The equation of state of the Kondo–Hubbard model on the stub chain

Spin-½ electrons move on an infinite one-dimensional lattice with sites A, B and C in each cell. Each site i also has a localized spin ½, labelled i′. Each cell's bonds, with the far end's cell offset in brackets, are of two types:
  α (backbone): A–B, B–A(1), with t = 1
  β (stubs): A–C, with t = 2
Coordination numbers are 3 for A, 2 for B, and 1 for C.

  H = −Σ_bonds t T_ij + Σ_sites [U d_i + J_K S_i·S_i′],

with T_ij = Σ_σ (c†_iσ c_jσ + h.c.), n_i = n_i↑ + n_i↓, d_i = n_i↑ n_i↓ and S_i the spin at i. Here U = 8 and J_K = 3. Let e(n) be the ground-state energy per site at n electrons per site. What do bounds on it prove about the chemical potential, the charge gap at n = 1 and phase separation?

Bounds are rounded outwards (lower ones down, upper ones up), the lines' intercepts down and trial values Φ up. Percentages come from the printed numbers.

Lower bounds come from Anderson's argument. In a symmetry-averaged state equivalent terms have equal means, so one cell of H − μ Σ n_i has the same mean as any cluster operator h with the same total coefficient for each type of term. That mean is at least the lowest level of h over all particle numbers. The coefficients are optimized on the sites A0 B0 C0, and then on A0 B0 A1 B1 C1, there with T_ij and S_i·S_j allowed on further pairs, in 4 s a point. Sites are named by position, so B1 is site B of cell 1. Upper bounds are from matrix-product states of bond dimension up to 56. The gap between the two is given relative to the energy that the upper bound gains over uncorrelated sites, filled at random so as to minimize just the on-site terms.

At n = 1, with sites numbered from 1 as listed, the coefficients on three sites, at μ = 0, round to
  h = −2 T_12 − 2 T_13 + 3 S_1·S_1′ + 3 S_2·S_2′ + 3 S_3·S_3′ + 8 d_1 + 8 d_2 + 8 d_3.
With 0, 1, 2, … electrons the lowest levels are about 0.00, −4.49, −6.87, −7.479, 1.13, 11.51, 24.00. The proved minimum gives e ≥ −7.4794/3 ≥ −2.4932.

The table's other lower bounds, including all those on 5 sites, come from separate certificates that are not shown. Unless stated otherwise, what follows uses the better lower bound in each row. Each certificate holds at every density, as a line of slope μ below e(n).
n | lower bound, 3 sites | lower bound, 5 sites | upper bound | uncorrelated sites | gap | the better bound's line
1/6 | −0.7477 | −0.7363 | −0.7190 | −0.3750 | 5.0% | −0.0002 − 4.417n
1/3 | −1.4954 | −1.3869 | −1.3787 | −0.7500 | 1.3% | −0.3286 − 3.175n
1/2 | −1.8934 | −1.7889 | −1.7690 | −1.1250 | 3.1% | −0.6299 − 2.318n
2/3 | −2.2914 | −2.1662 | −2.1549 | −1.5000 | 1.7% | −0.8996 − 1.9n
5/6 | −2.3923 | −2.3336 | −2.3094 | −1.8750 | 5.6% | −1.7586 − 0.69n
1 | −2.4932 | −2.4276 | −2.4270 | −2.2500 | 0.34% | −6.4256 + 3.998n
4/3 | 0.3752 | 0.5005 | 0.5117 | 1.1667 | 1.7% | −12.6982 + 9.899n
5/3 | 3.8379 | 3.9465 | 3.9546 | 4.5833 | 1.3% | −14.6785 + 11.175n
11/6 | 5.9189 | 5.9304 | 5.9477 | 6.2917 | 5.0% | −16.8341 + 12.417n
Exactly, e(0) = 0 and e(2) = 8.

Since e is convex, its slopes on either side of n lie between those of any chords to a lower and a higher density. The best chords give:
  n = 1/6: μ ≥ (−0.7363 − 0)/(1/6) ≥ −4.42 and μ ≤ (−1.3787 + 0.7363)/(1/6) ≤ −3.85
  n = 1/3: μ ≥ (−1.3869 + 0.7190)/(1/6) ≥ −4.01 and μ ≤ (−2.1549 + 1.3869)/(1/3) ≤ −2.30
  n = 1/2: μ ≥ (−1.7889 + 1.3787)/(1/6) ≥ −2.47 and μ ≤ (−2.1549 + 1.7889)/(1/6) ≤ −2.19
  n = 2/3: μ ≥ (−2.1662 + 1.3787)/(1/3) ≥ −2.37 and μ ≤ (−2.3094 + 2.1662)/(1/6) ≤ −0.85
  n = 5/6: μ ≥ (−2.3336 + 2.1549)/(1/6) ≥ −1.08 and μ ≤ (−2.4270 + 2.3336)/(1/6) ≤ −0.56
  n = 1: μ ≥ (−2.4276 + 2.3094)/(1/6) ≥ −0.71 and μ ≤ (0.5117 + 2.4276)/(1/3) ≤ 8.82
  n = 4/3: μ ≥ (0.5005 + 2.4270)/(1/3) ≥ 8.78 and μ ≤ (3.9546 − 0.5005)/(1/3) ≤ 10.37
  n = 5/3: μ ≥ (3.9465 − 0.5117)/(1/3) ≥ 10.30 and μ ≤ (5.9477 − 3.9465)/(1/6) ≤ 12.01
  n = 11/6: μ ≥ (5.9304 − 3.9546)/(1/6) ≥ 11.85 and μ ≤ (8 − 5.9304)/(1/6) ≤ 12.42
The charge gap at n = 1, the jump of the slope, is at most 8.82 + 0.71 = 9.53. Chords cannot show that it is positive.

If two densities coexist, e is linear between them. That rules out these pairs, and any that enclose them:
  0 and 1/3: mixed with weights 1/2 and 1/2, they have energy at least −0.6935, but e(1/6) ≤ −0.7190;
  1/6 and 1/2: mixed with weights 1/2 and 1/2, they have energy at least −1.2626, but e(1/3) ≤ −1.3787;
  1/2 and 5/6: mixed with weights 1/2 and 1/2, they have energy at least −2.0613, but e(2/3) ≤ −2.1549;
  2/3 and 1: mixed with weights 1/2 and 1/2, they have energy at least −2.2969, but e(5/6) ≤ −2.3094;
  5/6 and 4/3: mixed with weights 2/3 and 1/3, they have energy at least −1.3889, but e(1) ≤ −2.4270;
  1 and 5/3: mixed with weights 1/2 and 1/2, they have energy at least 0.7594, but e(4/3) ≤ 0.5117;
  4/3 and 11/6: mixed with weights 1/3 and 2/3, they have energy at least 4.1204, but e(5/3) ≤ 3.9546;
  5/3 and 2: mixed with weights 1/2 and 1/2, they have energy at least 5.9732, but e(11/6) ≤ 5.9477.

At a given μ the density minimizes e − μn. A line a + sn and a trial value Φ of e − μn then require a + (s − μ)n ≤ Φ.
  At μ = −1 the state with n = 2/3 reaches −1.4882, so n ≥ (−1.4882 + 0.8996)/(−1.9 + 1) ≥ 0.65 and n ≤ (−1.4882 + 1.7586)/(−0.69 + 1) ≤ 0.88.
  At μ = 2.5 the state with n = 1 reaches −4.9270, so n ≥ (−4.9270 + 1.7586)/(−0.69 − 2.5) ≥ 0.99 and n ≤ (−4.9270 + 6.4256)/(3.998 − 2.5) ≤ 1.01.
  At μ = 5.5 the state with n = 1 reaches −7.9270, so n ≥ (−7.9270 + 6.4256)/(3.998 − 5.5) ≥ 0.99 and n ≤ (−7.9270 + 12.6982)/(9.899 − 5.5) ≤ 1.09.
  At μ = 9 the state with n = 4/3 reaches −11.4883, so n ≥ (−11.4883 + 6.4256)/(3.998 − 9) ≥ 1.01 and n ≤ (−11.4883 + 12.6982)/(9.899 − 9) ≤ 1.35.